Exactly solvable pieces for the SU(3) Heisenberg model on a modulated checkerboard lattice, J = (1, 2/3, 1/4)

SU(3) spins, each with three colours, sit on an infinite checkerboard lattice with a periodic pattern of couplings. Its 2D cell has two sites (A, B), and A(1,0) is A shifted by (1,0) cells. Each cell's six bonds form three symmetry classes:
class 1, J₁ = 1: A–A(1,0) (making chains)
class 2, J₂ = 2/3: A–B, A–B(−1,0), A–B(0,−1), A–B(−1,−1) (making a connected net)
class 3, J₃ = 1/4: B–B(0,1) (making chains)
H = Σ J Pᵢⱼ counts each bond once, and Pᵢⱼ swaps two sites' colours. Bound the ground-state energy per site, e.

Decimal bounds are rounded outwards (lower ones down, upper ones up). Gaps and percentages come from the printed numbers.

Let pₖ be the mean of ⟨P⟩ over class k. The classes have 1/2, 2 and 1/2 bonds per site, so e = (1/2)p₁ + (4/3)p₂ + (1/8)p₃. An operator inequality on a small piece, averaged over its symmetry copies, constrains p₁, p₂ and p₃ in any state. Minimizing e under such constraints gives a lower bound. A piece's sites are numbered as listed. The sum C of all swaps within a set equals Σ (column − row) over the boxes of its Young diagram, which has at most three rows, and subsets' diagrams combine by the Littlewood–Richardson rule. Diagrams are given by row lengths, in the order of the C terms.

Single bonds allow −1 ≤ p₁, p₂, p₃ ≤ 1, so e ≥ −47/24, with the optimum p = (−1, −1, −1).

Stars.
(a) On the four-arm star {A, B, B(−1,0), B(0,−1), B(−1,−1)}, P₁₂+P₁₃+P₁₄+P₁₅ = C(1…5) − C(2…5) has minimum −2, at [2,2,1] [2,2] (C = −2, 0) and [3,1,1] [3,1] (C = 0, 2), and next −1, at [4,1] [4] (C = 5, 6). Its four bonds of class 2 give 4p₂ ≥ −2, which the last optimum's −4 violates.
(b) On the six-arm star {A, B, A(1,0), A(−1,0), B(−1,0), B(0,−1), B(−1,−1)}, P₁₂+P₁₃+P₁₄+P₁₅+P₁₆+P₁₇ = C(1…7) − C(2…7) has minimum −2, at [3,3,1] [3,3] (C = 1, 3), [4,2,1] [4,2] (C = 3, 5) and [5,1,1] [5,1] (C = 7, 9), and next −1. Its bonds 1–3, 1–4 (class 1) and 1–2, 1–5, 1–6, 1–7 (class 2) give 2p₁ + 4p₂ ≥ −2, which the last optimum's −6 violates.
(c) The six-arm star {B, A, A(1,0), A(0,1), B(0,1), B(0,−1), A(1,1)} has the levels of (b). Its bonds 1–2, 1–3, 1–4, 1–7 (class 2) and 1–5, 1–6 (class 3) give 4p₂ + 2p₃ ≥ −2, which the last optimum's −6 violates.
By (a), (b) and (c), e = (1/48)(4p₂) + (1/4)(2p₁ + 4p₂) + (1/16)(4p₂ + 2p₃) ≥ −1/24 − 1/2 − 1/8 = −2/3, now at p = (0, −1/2, 0).

Simplices.
(d) On the tetrahedron {A, B, A(1,0), B(0,−1)}, P₁₂+P₁₃+P₁₄+P₂₃+P₂₄+P₃₄ = C(1…4) has minimum −2, at [2,1,1], and next 0, at [2,2]. Its bonds 1–3 (class 1), 1–2, 1–4, 2–3, 3–4 (class 2) and 2–4 (class 3) give p₁ + 4p₂ + p₃ ≥ −2, which the last optimum's −2 just meets.
They gain nothing, as p = (0, −1/2, 0) still satisfies all 3 inequalities kept for these pieces. The others are 2p₂ + p₃ ≥ −3, from equal weights on the triangle {A, B, B(0,−1)}; and p₁ + 2p₂ ≥ −3, from equal weights on the triangle {A, B, A(1,0)}.

Complete multipartite pieces gain nothing, as p = (0, −1/2, 0) still satisfies both inequalities kept for these pieces: p₁ + 2p₂ + p₃ ≥ −2, from equal weights on the square {A, B, A(1,0), B(0,−1)} (opposite corners first); and 4p₂ ≥ −2, from equal weights on the square {A, A(1,0), B, B(0,−1)} (opposite corners first).

Pieces with weighted inner bonds.
(e) On the 7-site piece {A, B, A(1,0), B(0,−1), A(−1,0), B(−1,0), B(−1,−1)}, 3(P₁₂+P₁₃+P₁₄+P₁₅+P₁₆+P₁₇) + P₂₃+P₂₄+P₃₄+P₅₆+P₅₇+P₆₇ = 3C(1…7) − 3C(2…7) + C(5…7) + C(2…4) has minimum −6, at [3,2,2] [3,2,1] [2,1] [1³] (C = −1, 0, 0, −3), [3,3,1] [3,3] [2,1] [2,1] (C = 1, 3, 0, 0) and [4,2,1] [4,2] [2,1] [2,1] (C = 3, 5, 0, 0), up to swapping like groups of sites, and next −3. Its two class-1, eight class-2 and two class-3 bonds, counted with their weights, give 6p₁ + 16p₂ + 2p₃ ≥ −6, which the last optimum's −8 violates.
By p₃ ≤ 1 and (e), e = (1/24)(−p₃) + (1/12)(6p₁ + 16p₂ + 2p₃) ≥ −1/24 − 1/2 = −13/24, now at p = (0, −1/2, 1).

Trial states give upper bounds.
A group of n sites, antisymmetrized in n colours, has P = −1 inside. Between groups of n and m sites with s colours in common, ⟨P⟩ = s/(nm).
Colour {A, A(−1,0)} with 1,2, {B} with 3 and {B(1,0)} with 3, and repeat by (2,0) and (0,1). Then p₁ = (−1 + 1/2)/2 = −1/4, p₂ = 0 and p₃ = 1, so e ≤ 0.
Colour {A, A(−1,0), B(−1,0)} with 1,2,3 and {B, A(1,0), B(0,−1)} with 1,2,3, and repeat by (1,1) and (1,−2). Then p₁ = (−1 + 2 × 1/3)/3 = −1/9, p₂ = (4 × (−1) + 8 × 1/3)/12 = −1/9 and p₃ = (−1 + 2 × 1/3)/3 = −1/9, so e ≤ −47/216 < −0.2175.
Random colours have e = 47/72, and the second state gains 47/54 on that.

Each row keeps the pieces above it, except in the last column. Gaps run from the exact fractions above to the −47/216 of the second state, relative to that gain.
pieces added | inequalities kept for these pieces (the strongest for each left side) | e ≥ | gap | e ≥ from these and single bonds
single bonds | 6 | −1.9584 | 200% | −1.9584
stars | 11 | −0.6667 | 52% | −0.6667
simplices | 3 | −0.6667 | 52% | −1.0417
complete multipartite pieces | 2 | −0.6667 | 52% | −1.1667
pieces with weighted inner bonds | 62 | −0.5417 | 37% | −0.5417
The last column also rests on:
  for simplices, e = (1/6)p₁ + (5/24)(−p₃) + (1/3)(p₁ + 4p₂ + p₃) ≥ −1/6 − 5/24 − 2/3 = −25/24
  for complete multipartite pieces, e = (3/8)p₁ + (1/8)(p₁ + 2p₂ + p₃) + (13/48)(4p₂) ≥ −3/8 − 1/4 − 13/24 = −7/6
Of the inequalities kept in all rows together, 69 aren't printed above, as no bound in the table needs them.

So −0.5417 ≤ e ≤ −0.2175. The second state leaves slack 10/9 in p₃ ≤ 1 and 10/3 in (e). Multiplied by 1/24 and 1/12, that is 14% and 86% of the gap of 35/108. With e ≤ −47/216, single bonds and the lettered inequalities force p₁ ≤ 0.899; −0.500 ≤ p₂ ≤ 0.306.

With unweighted pieces alone, the bound depends on the number of colours as follows:
colours | inequalities that decide | e ≥
2 | 4p₂ ≥ −1 (four-arm star); 2p₂ + p₃ ≥ 0 (triangle); p₁ + 2p₂ ≥ 0 (triangle) | −1/48
3 | 4p₂ ≥ −2 (four-arm star); 2p₁ + 4p₂ ≥ −2 (six-arm star); 4p₂ + 2p₃ ≥ −2 (six-arm star) | −2/3
4 | 4p₂ ≥ −3 (four-arm star); 2p₁ + 4p₂ ≥ −3 (six-arm star); 4p₂ + 2p₃ ≥ −3 (six-arm star) | −1
5 | p₂ ≥ −1 (bond); 2p₁ + 4p₂ ≥ −4 (six-arm star); 4p₂ + 2p₃ ≥ −4 (six-arm star) | −4/3
6 | p₂ ≥ −1 (bond); 2p₁ + 4p₂ ≥ −5 (six-arm star); 4p₂ + 2p₃ ≥ −5 (six-arm star) | −79/48
8 | p₁ ≥ −1 (bond); p₂ ≥ −1 (bond); p₃ ≥ −1 (bond) | −47/24